Bottom of the lowest band, from local energies, in a tetragonal lattice with space group P4₂/mcm

A particle in the infinite continuum has H = −∇² + V, where

V = −1.5 C₁ + 3 C₂
C₁ = cos x + cos y
C₂ = sin x sin y cos z

The coordinates are the phases bᵢ·r of the cell's reciprocal basis, so ∇² = ∂x² + ∂y² + 1.5∂z², with energies in units of ħ²b₁²/2m. Reciprocal vectors G = (h, j, l) have integer entries, and |G|² = h² + j² + 1.5l². Bound the least energy E₀, which is measured from V's mean.

Bounds are rounded outwards (lower ones down, upper ones up). Percentages come from the printed numbers.

Term by term V ≥ −(1.5×2 + 3×1) = −6, and subdividing the cell proves V ≥ v = −3.76. To improve on E₀ ≥ −3.76, write H = (∇ + ∇S)†·(∇ + ∇S) + ε, with S real and periodic. Here ε = V + ∇²S − |∇S|² is the local energy of exp(−S). The first term is nonnegative and annihilates exp(−S), so min ε ≤ E₀ ≤ max ε (Barta).

Build S from C₁ and C₂. Each symmetrized wave C below has −∇²C = tC, so its coefficient in ∇Cᵢ·∇Cⱼ is that in CᵢCⱼ times (tᵢ + tⱼ − t)/2.

wave | t | size at most
C₁ | 1 | 2
C₂ | 3.5 | 1
C₃ = cos x cos y | 2 | 1
C₄ = cos 2x + cos 2y | 4 | 2
C₅ = cos 2z | 6 | 1
C₆ = sin 2x sin y cos z + sin x sin 2y cos z | 6.5 | 2
C₇ = cos 2x cos 2y | 8 | 1
C₈ = cos 2x cos 2z + cos 2y cos 2z | 10 | 2
C₉ = cos 2x cos 2y cos 2z | 14 | 1

C₁² = 1 + 2 C₃ + (1/2) C₄, so |∇C₁|² = 1 − (1/2) C₄
C₁C₂ = (1/2) C₆, so ∇C₁·∇C₂ = −(1/2) C₆
C₂² = 1/8 − (1/8) C₄ + (1/8) C₅ + (1/8) C₇ − (1/8) C₈ + (1/8) C₉, so |∇C₂|² = 7/16 − (3/16) C₄ + (1/16) C₅ − (1/16) C₇ + (3/16) C₈ − (7/16) C₉

For S = s₁C₁ + s₂C₂, ε has mean −s₁² − 0.4375 s₂², and its terms include C₁ times −1.5 − s₁ and C₂ times 3 − 3.5 s₂.

The coefficients −1.5 and 6/7 would make ∇²S cancel V. Tuned for a term-by-term estimate, S = −0.072 C₁ + 0.85 C₂ gives
ε = −0.32127775 − 1.428 C₁ + 0.025 C₂ + 0.13806075 C₄ − 0.04515625 C₅ − 0.0612 C₆ + 0.04515625 C₇ − 0.13546875 C₈ + 0.31609375 C₉.
The waves add up to at most 3.957 in size, so E₀ ≥ −4.28, which is no better than v.

Tuned for the true minimum, S = −0.63 C₁ + 0.56 C₂ gives
ε = −0.5341 − 0.87 C₁ + 1.04 C₂ + 0.25725 C₄ − 0.0196 C₅ − 0.3528 C₆ + 0.0196 C₇ − 0.0588 C₈ + 0.1372 C₉.
At (π/2, π/2, π), ε ≈ −1.83, and subdivision proves −1.87 ≤ ε ≤ 1.8 everywhere.

Since min ε is concave in S, it can be maximized numerically, and then proved by subdivision. The listed waves join S in order of their terms' sizes in the last ε above. The shortfall is measured from the upper end of −1.5565 ≤ E₀ ≤ −1.5564, which Ritz's method and a Schur complement give in 721 fully symmetric functions (the ground state is positive, so it has that symmetry).

waves in S | rounded coefficients of C₁, C₂ | E₀ ≥ | relative shortfall | time
C₁ and C₂ | −0.62, 0.56 | −1.87 | 20% | 0.1 s
+ C₄, C₆ | −0.82, 0.63 | −1.76 | 13% | 3.0 s
+ C₅, C₈, C₉ | −0.84, 0.68 | −1.655 | 6.3% | 0.5 s
+ C₃, C₇ | −0.84, 0.68 | −1.641 | 5.4% | 0.6 s
+ 9 more from the previous row's ε | −0.95, 0.74 | −1.593 | 2.4% | 0.8 s
+ 18 more from the previous row's ε | −1.0, 0.78 | −1.570 | 0.87% | 2.0 s

The dual of the first row minimizes the energy over densities subject only to the uncertainty relation ⟨−∇²⟩ ≥ (1/4) ⟨C₁⟩²/⟨1 − (1/2) C₄⟩ and those for other mixtures of C₁ and C₂. These means are uncertified:

mean of | relaxed density | ground state
C₁ | 1.3 | 1.3
C₂ | −0.15 | −0.10
−∇² | 0.55 | 0.71

Second-order perturbation theory gives −1.5²×1/1 − 3²×(1/8)/3.5 ≈ −2.571, which is provably too low, by about 65% of |E₀|.